A few dressed operators in place of all of T1 and T2: 9 electrons in 6 orbitals of the methylperoxyl radical with its O2–O3 bond stretched to 2.25 Å

The methylperoxyl radical (CH₃O₂, SMILES CO[O], with its heavy atoms numbered from the left), with its O2–O3 bond stretched from 1.30 to 2.25 Å. Its heavy atoms lie in the xy plane. We keep 9 electrons in 6 localized ROHF/cc-pVDZ orbitals of the doublet, and freeze the other 16. Filled in the mean field: 1 = s(O3), 2 = σ(O2–O3), 3 = pz(O2), 4 = p(O3). Half filled: 5 = pz(O3). Empty: 6 = σ*(O2–O3).

H = Σ h_pq E_pq + ½ Σ (pq|rs)(E_pq E_rs − δ_qr E_ps), where E_pq = a_p†a_q + b_p†b_q, and a and b annihilate up and down electrons. Our bounds are for this finite model, defined by these rounded integrals, with h_pq = h_qp, (pq|rs) = (qp|rs) = (rs|pq) and all others zero. Repulsion integrals under 2 were replaced by their mean field. All energies are in millihartree.
h11 = −5488, h22 = −4190, h33 = −3327, h44 = −4834, h55 = −4893, h66 = −4017, h12 = −148, h14 = 2, h16 = 102, h24 = 6, h26 = 688, h35 = −41, h46 = −2
(11|11) = 805, (11|22) = 514, (11|33) = 223, (11|44) = 770, (11|55) = 782, (11|66) = 471, (22|22) = 508, (22|33) = 431, (22|44) = 492, (22|55) = 498, (22|66) = 512, (33|33) = 793, (33|44) = 225, (33|55) = 226, (33|66) = 523, (44|44) = 799, (44|55) = 731, (44|66) = 451, (55|55) = 826, (55|66) = 457, (66|66) = 556
(12|12) = 78, (14|14) = 156, (15|15) = 159, (16|16) = 68, (23|23) = 16, (24|24) = 21, (25|25) = 22, (26|26) = 240, (36|36) = 24, (45|45) = 41, (46|46) = 18, (56|56) = 19
(11|12) = −15, (11|16) = 17, (11|24) = −2, (11|26) = −249, (11|35) = 13, (22|12) = 29, (22|16) = −29, (22|26) = −33, (33|12) = 18, (33|16) = −30, (33|26) = 223, (33|35) = −19, (44|12) = 6, (44|14) = −2, (44|16) = −4, (44|24) = −2, (44|26) = −227, (44|35) = 12, (44|46) = 2, (55|12) = 6, (55|16) = −4, (55|24) = −2, (55|26) = −232, (55|35) = 14, (66|12) = 19, (66|16) = −25, (66|26) = 38, (66|35) = −4
(12|16) = −72, (13|15) = 3, (14|24) = 8, (14|46) = −8, (15|23) = 3, (15|25) = 8, (15|56) = −8, (16|26) = −9, (23|36) = 19, (23|56) = −2, (24|46) = −20, (25|56) = −20, (26|35) = −13

Can we bound the energy E of the lowest doublet to within 1.5 with a few well-chosen sums of cubic operators? The variational 2-RDM (two-electron reduced density matrix) lower bound, or bootstrap, is a semidefinite program. Its unknowns are the one- and two-body moments (expectation values), and it minimizes ⟨H⟩ under conditions that the true state meets. The moments that it finds, the minimizer, need not be those of any state. They can be taken real, and averaged over spin rotations and the changes of orbitals' signs that leave H unchanged. For an open shell, averaging over rotations makes the program smaller but the bound weaker. We start with the sum rules ⟨N⟩ = 9, ⟨E_pq N⟩ = 9⟨E_pq⟩ and ⟨S²⟩ = ¾, and with ⟨O†O⟩ ≥ 0 for every O that removes two electrons (the P condition), adds two (Q) or moves one (G). The three-index conditions T1 and T2 are large, so we impose them only on a few chosen operators, such as eigenvectors of their matrices at the current minimizer. Each can give a separate inequality, or a row of a small matrix, which covers their combinations too. At each step we try further conditions, shortlist them by their results, and from that list keep the cheapest that meets the target, or else the cheapest that gains at least half as much as the best.

For orbital 1, say, α1 = a1†a1, β1 = b1†b1, α1′ = 1 − α1, n1 = E11, m1 = 2 − n1, q1 = n1 − 1, S1 is its spin, and z1, s1 and d1 project on zero, single and double occupation. A configuration lists the number of electrons in each orbital. The upper bound comes from a truncated configuration-interaction (CI) trial state, here CI in the configurations 222210, 202212, 212211, 112212, 211221 and 122211, at −23475.46. Its main configurations, with their weights rounded down, are 222210 68.1%, 202212 19.6%, 212211 11.7%, 112212 0.27%, 122211 0.11%. We build several such states with the help of full CI, which is affordable here, and pick one with a small error. Full CI also guides the search, by showing how much is left to gain. Numbers are computed in floating point unless they are called proved. Proved bounds are rounded outwards. Unproved energies and gains can be off by 1 in their last digit, as we round them so that they add up. Working uses the printed numbers, an expectation value given without working uses the unrounded moments, and a 0 may be a small number rounded.

Step 1. P, Q and G give −23483.03, which leaves a gap of 7.57. We show a few of the moments, rounded, in units of 10⁻⁴. We mostly pick ones that differ a lot from the trial state's, or that a test below depends on.
moment | meaning | trial state | minimizer
m2 | holes in σ(O2–O3) | 5135 | 4601
q5 | excess electrons in pz(O3) | 1 | 739
s5 | pz(O3) singly occupied | 9999 | 9244
S2·S6 | spin correlation of σ(O2–O3) and σ*(O2–O3) | 218 | −191
S5·S6 | spin correlation of pz(O3) and σ*(O2–O3) | −805 | −201
E62 | an electron from σ(O2–O3) to σ*(O2–O3) | 452 | 414
E62² | a pair from σ(O2–O3) to σ*(O2–O3) | −7324 | −7645
Against the trial state, the minimizer changes the terms of H that move no electrons by +33.3. Among the others, it saves most on moving an electron from σ(O2–O3) to σ*(O2–O3) (−28.4).

Erdahl's T1 condition is ⟨O†O + OO†⟩ ≥ 0 for any sum O of products of three annihilators. The three-body terms cancel. T2 is like T1, but for products of a creator followed by two annihilators.
We count one eigenvector for each spin multiplet, and mark the quartets with a star. T1's lowest eigenvalues are −416, −141, −61, −57, −1.7. T2's lowest eigenvalues are −742, −507, −384*, −348, −345, −265*, −240*, −226, −186, −184, −151, −123*. The lowest eigenvector of T2 begins 0.62 a6†b6a5 − 0.35 a6†a6b5 + 0.28 b5†b6b2 − 0.28 a2†a5b2 + 0.27 b6†b6b5. These terms carry 74% of its weight, and on their own give ⟨O†O + OO†⟩ = 350, so the small terms are what makes it negative.

To find the numbered tests, we scan thousands of simple three-index inequalities at the minimizer, and pick a few that it breaks, favouring short ones with a large estimated gain.

(1) This tests the amplitude for moving an electron from σ(O2–O3) to σ*(O2–O3) with the T2 operators u = b2†a2a6, v = b4†a2a4 and w = b5†a2a5, writing (u,v) for ⟨u†v + vu†⟩.
(u,u) = ⟨α2β2′α6 + α2′β2α6′⟩ = ⟨½ m2 − z2 + ⅔ S2·S6⟩ = ½(4601) − 2076 + ⅔(−191) ≈ 97
(v,v) = ⟨α2α4β4′ + α2′α4′β4⟩ = ⟨½ m4 − z4 + ⅔ S2·S4⟩ = ½(664) − 11 + ⅔(−61) ≈ 280
(w,w) = ⟨α2α5β5′ + α2′α5′β5⟩ = ⟨½ s5 + ⅔ S2·S5⟩ = ½(9244) + ⅔(−77) ≈ 4571
(u,v) = ⟨−a6†b4†b2a4⟩ = ⟨⅙ E62m4 − ⅓ E64E42⟩ = ⅙(−26) − ⅓(260) = −91
(u,w) = ⟨−a6†b5†b2a5⟩ = ⟨−⅙ E62 − ⅙ E62q5 − ⅓ E52E65⟩ = −⅙(414) − ⅙(295) − ⅓(3840) ≈ −1398
(v,w) = ⟨−a4†b5†b4a5⟩ = ⟨⅔ S4·S5⟩ = ⅔(32) ≈ 21.3
For O = 4u + v + w, (O,O) = 16(97) + 280 + 4571 + 8(−91) + 8(−1398) + 2(21.3) ≈ −5466, which is impossible. The trial state gives 2958.

T2′ extends T2 by letting each of its two squares add its own single annihilators, on any of the same orbitals, to O. Three sets in braces give the orbitals for each of O's three factors. Eigenvectors halfway to the trial state are taken at the mean of its moments and the minimizer's.
A condition's cost is its number of Lagrange multipliers: one for an equation or inequality, and r(r + 1)/2 for each spin block with r rows, which makes 2034 for P, Q and G. Its gain is the rise in the bound when we add it and solve again.
To search for good orbitals for a type of condition, we estimate the gains of many choices, solve with up to three of the most promising, and list the best. Other candidates may just take the orbitals of a numbered test. In all we solve with 12 conditions, and list 11.
condition | cost | gain
lowest T1 eigenvector | 1 | 0.53
lowest T2 eigenvector | 1 | 0.61
5 lowest T1 eigenvectors as separate inequalities | 5 | 0.58
(1) with any coefficients | 6 | 1.65
4 lowest T1 eigenvectors halfway to the trial state as one matrix | 10 | 0.50
10 lowest T2 eigenvectors as separate inequalities | 10 | 1.75
5 lowest T1 eigenvectors as one matrix | 15 | 0.63
10 lowest T2 eigenvectors as one matrix | 34 | 2.33
10 lowest T2 eigenvectors halfway to the trial state as one matrix | 34 | 2.29
T2′ on the commutators [H, a_p] | 171 | 0.00
T1 on {2,6}{5,6}{1,3,5,6} | 238 | 0.66
We keep (1) with any coefficients, and the gap falls to 5.92.

Step 2.
moment | meaning | trial state | minimizer
s5 | pz(O3) singly occupied | 9999 | 9278
S2·S5 | spin correlation of σ(O2–O3) and pz(O3) | −307 | 89
S5·S6 | spin correlation of pz(O3) and σ*(O2–O3) | −805 | −143
E62 | an electron from σ(O2–O3) to σ*(O2–O3) | 452 | 521
E62E53 | electrons from σ(O2–O3) to σ*(O2–O3) and from pz(O2) to pz(O3) | 99 | 1683

T1's lowest eigenvalues are −434, −183, −34, −7.9, −4.9. T2's lowest eigenvalues are −892, −509, −379, −345*, −316, −247, −202, −170, −134*, −122, −66*, −66*. The lowest eigenvector of T2 begins 0.70 a6†b6a5 − 0.38 a6†a6b5 + 0.33 b6†b6b5 − 0.20 a5†b5a5 + 0.19 a6†a5b2. These terms carry 82% of its weight, and on their own give ⟨O†O + OO†⟩ = 60.

(2) This tests the amplitude for moving an electron from σ(O2–O3) to σ*(O2–O3) with the T2 operators u = E52a2, v = E52a6 and w = E56a2.
(u,u) = ⟨½ − ½ m2 − ½ q5 + z2 + ½ m2q5⟩ = 4245
(v,v) = ⟨½ m2 + ½ n6 + ½ m2q5 − ½ m2n6 − ½ q5n6 − 2 S2·S5⟩ = 245
(w,w) = ⟨½ m2 + ½ n6 + ½ m2q5 − ½ m2n6 − ½ q5n6 − 2 S5·S6⟩ = 709
(u,v) = ⟨−½ E62m2 − ½ E62q5 − ½ E52E65⟩ = −1552
(u,w) = ⟨½ E62 − ½ E62m2 + ½ E52E65⟩ = 2429
(v,w) = ⟨−¼ m2 − ¼ n6 − ¼ m2q5 + ¼ m2n6 + ¼ q5n6 + S2·S5 − S2·S6 + S5·S6⟩ = −114
For O = u + v − w, (O,O) = 4245 + 245 + 709 + 2(−1552) − 2(2429) − 2(−114) = −2535, which is impossible. The trial state gives 767. Mixing in 2535/3302 ≈ 77% of the trial state would repair it, so alone it can close at most that much of the gap.

condition | cost | gain
lowest T1 eigenvector | 1 | 0.76
lowest T2 eigenvector | 1 | 0.88
(2) alone | 1 | 0.64
5 lowest T1 eigenvectors as separate inequalities | 5 | 0.76
10 lowest T2 eigenvectors as separate inequalities | 10 | 0.99
5 lowest T1 eigenvectors as one matrix | 15 | 0.77
10 lowest T2 eigenvectors as one matrix | 39 | 1.10
20 lowest T2 eigenvectors as one matrix | 119 | 1.27
T2 on {2,5,6}†{2,5}{2,5,6} | 345 | 0.99
We keep the lowest T2 eigenvector, and the gap falls to 5.04.

Step 3.
moment | meaning | trial state | minimizer
q5 | excess electrons in pz(O3) | 1 | 924
s5 | pz(O3) singly occupied | 9999 | 9056
S2·S5 | spin correlation of σ(O2–O3) and pz(O3) | −307 | 10
E62 | an electron from σ(O2–O3) to σ*(O2–O3) | 452 | 489
E52E23 | electrons from σ(O2–O3) to pz(O3) and from pz(O2) to σ(O2–O3) | 28 | 256

T1's lowest eigenvalues are −158, −144, −95, −56. T2's lowest eigenvalues are −299, −238, −227, −214, −147, −119, −91*, −89, −78*, −70, −62*, −61. The lowest eigenvector of T2 begins 0.52 a2†a5b2 − 0.46 b5†b6b2 − 0.36 a2†b5a2 − 0.30 a5†b6a2 + 0.19 a5†b5a5. These terms carry 74% of its weight, and on their own give ⟨O†O + OO†⟩ = 827.

(3) This tests the amplitude for moving an electron from σ(O2–O3) to σ*(O2–O3) with the T2 operators u = E52a6, v = E32a6 and w = E56a6.
(u,u) = ⟨½ m2 + ½ n6 + ½ m2q5 − ½ m2n6 − ½ q5n6 − 2 S2·S5⟩ = 501
(v,v) = ⟨m2 − ½ m2m3 − ½ m2n6 + ½ m3n6 − 2 S2·S3⟩ = 548
(w,w) = ⟨½ + ½ q5 − ½ n6 + d6 − ½ q5n6⟩ = 4660
(u,v) = ⟨−½ E53n6 + E52E23⟩ = 411
(u,w) = ⟨½ E62n6 + ½ E52E65⟩ = 1612
(v,w) = ⟨½ E32E65⟩ = 47
For O = 3u − 2v − w, (O,O) = 9(501) + 4(548) + 4660 − 12(411) − 6(1612) + 4(47) = −3055, which is impossible. The trial state gives 4335.

condition | cost | gain
4 lowest T1 eigenvectors as separate inequalities | 4 | 0.05
(3) with any coefficients | 6 | 0.03
4 lowest T1 eigenvectors as one matrix | 10 | 0.09
4 lowest T1 eigenvectors halfway to the trial state as one matrix | 10 | 0.07
10 lowest T2 eigenvectors as separate inequalities | 10 | 0.22
T2 on {3}†{2,6}{2,6} | 11 | 0.12
20 lowest T2 eigenvectors as separate inequalities | 20 | 0.23
10 lowest T2 eigenvectors as one matrix | 39 | 0.27
10 lowest T2 eigenvectors in one matrix with those kept | 48 | 0.36
T2′ on the commutators [H, a_p] | 171 | 0.00
We keep the 10 lowest T2 eigenvectors as separate inequalities, and the gap falls to 4.82.

Step 4.
moment | meaning | trial state | minimizer
m4 | holes in p(O3) | 0 | 2290
q5 | excess electrons in pz(O3) | 1 | 2520
s5 | pz(O3) singly occupied | 9999 | 7462
E62 | an electron from σ(O2–O3) to σ*(O2–O3) | 452 | 451
E62E53 | electrons from σ(O2–O3) to σ*(O2–O3) and from pz(O2) to pz(O3) | 99 | 1289
Against the trial state, the minimizer changes the terms of H that move no electrons by +20.2. Among the others, it saves most on moving an electron from σ(O2–O3) to σ*(O2–O3) (−20.9).

T1's lowest eigenvalues are −72, −24, −14, −2.6. T2's lowest eigenvalues are −152, −135, −108*, −97, −76, −59, −53, −50, −36*, −34, −29, −28. The lowest eigenvector of T2 begins 0.43 b5†b6b2 + 0.39 a6†b6a5 − 0.33 a6†a6b5 + 0.32 a5†a6b2 − 0.29 a3†b5a5. These terms carry 63% of its weight, and on their own give ⟨O†O + OO†⟩ = 667.

condition | cost | gain
lowest T1 eigenvector halfway to the trial state | 1 | 0.04
lowest T2 eigenvector | 1 | 0.04
4 lowest T1 eigenvectors as separate inequalities | 4 | 0.05
4 lowest T1 eigenvectors as one matrix | 10 | 0.05
10 lowest T2 eigenvectors as separate inequalities | 10 | 0.24
10 lowest T2 eigenvectors as one matrix | 39 | 0.47
T1 on {3}{2,6}{1,2,6} | 42 | 0.03
10 lowest T2 eigenvectors in one matrix with those kept | 163 | 0.66
We keep the 10 lowest T2 eigenvectors as one matrix, and the gap falls to 4.35.

Step 5.
moment | meaning | trial state | minimizer
m4 | holes in p(O3) | 0 | 696
q5 | excess electrons in pz(O3) | 1 | 884
s5 | pz(O3) singly occupied | 9999 | 9114
E62 | an electron from σ(O2–O3) to σ*(O2–O3) | 452 | 404
E62E53 | electrons from σ(O2–O3) to σ*(O2–O3) and from pz(O2) to pz(O3) | 99 | 1350

T1's lowest eigenvalues are −68, −17. T2's lowest eigenvalues are −125, −109, −102, −72, −68*, −66*, −55, −42, −36, −26*, −24*, −22. The lowest eigenvector of T2 begins 0.55 a5†a6b2 + 0.40 b5†b6b2 − 0.20 a5†b6a6 − 0.20 a2†a5b2 + 0.20 a6†a6b3. These terms carry 58% of its weight, and on their own give ⟨O†O + OO†⟩ = 209.

condition | cost | gain
2 lowest T1 eigenvectors as separate inequalities | 2 | 0.08
2 lowest T1 eigenvectors as one matrix | 3 | 0.09
2 lowest T1 eigenvectors halfway to the trial state as one matrix | 3 | 0.08
10 lowest T2 eigenvectors as separate inequalities | 10 | 0.13
10 lowest T2 eigenvectors as one matrix | 34 | 0.16
10 lowest T2 eigenvectors halfway to the trial state as one matrix | 39 | 0.16
T1 on {3,5}{2,3,6}{2,5,6} | 181 | 0.06
10 lowest T2 eigenvectors in one matrix with those kept | 328 | 0.46
We keep the 10 lowest T2 eigenvectors in one matrix with those kept, and the gap falls to 3.89.

Step 6.
moment | meaning | trial state | minimizer
m4 | holes in p(O3) | 0 | 1781
q5 | excess electrons in pz(O3) | 1 | 1904
s5 | pz(O3) singly occupied | 9999 | 8094
E62 | an electron from σ(O2–O3) to σ*(O2–O3) | 452 | 353
E62E53 | electrons from σ(O2–O3) to σ*(O2–O3) and from pz(O2) to pz(O3) | 99 | 1041

T1's lowest eigenvalues are −78, −0.9. T2's lowest eigenvalues are −44, −42*, −41, −32, −30, −23, −11, −11, −9.5*, −5.0, −4.6, −2.8. The lowest eigenvector of T1 begins 0.79 b6a6b3 + 0.36 b3b2a2 − 0.30 b6b3a2 + 0.29 a6b3b2 − 0.19 b6a5b2. These terms carry 96% of its weight, and on their own give ⟨O†O + OO†⟩ = −31.

condition | cost | gain
lowest T1 eigenvector | 1 | 0.11
lowest T1 eigenvector halfway to the trial state | 1 | 0.10
lowest T2 eigenvector | 1 | 0.11
2 lowest T1 eigenvectors as separate inequalities | 2 | 0.11
2 lowest T1 eigenvectors as one matrix | 3 | 0.12
10 lowest T2 eigenvectors as separate inequalities | 10 | 0.15
10 lowest T2 eigenvectors as one matrix | 39 | 0.24
T2 on {1,2}†{1,5}{2,5} | 126 | 0.00
10 lowest T2 eigenvectors in one matrix with those kept | 573 | 0.32
We keep the 10 lowest T2 eigenvectors as one matrix, and the gap falls to 3.65.

We stop here, at our limit of six steps.

These six additions cost 423, and fall short of the target. Leaving out each addition in turn would lose 0.00, 0.00, 0.00, 0.00, 0.34 and 0.24. For comparison, P, Q and G would leave 6.71 with all of T1 at a cost of 2695, or 1.89 with all of T2′ at a cost of 30201.

For the member of the multiplet with Sz = S, which S₊ annihilates, instead of the average over rotations, P, Q and G alone would cost 5772 and leave an energy gap of 2.42.

For the conditions that we kept, the Lagrange multipliers write H as a constant plus terms with nonnegative expectation values (a sum-of-squares certificate, too long to print). Rounding them and the trial state, checking in exact arithmetic and rounding the result outwards proves −23479.12 ≤ E ≤ −23475.45.
Evaluating the certificate in the trial state shows where the remaining gap is, rounded so as to add up: 1.07 in Q, 1.17 in G, 0.90 in step 5's addition and 0.51 in step 6's addition. The other conditions have under 0.01 each. Full CI gives −23476.51, so 1.05 of the gap is the trial state's own error.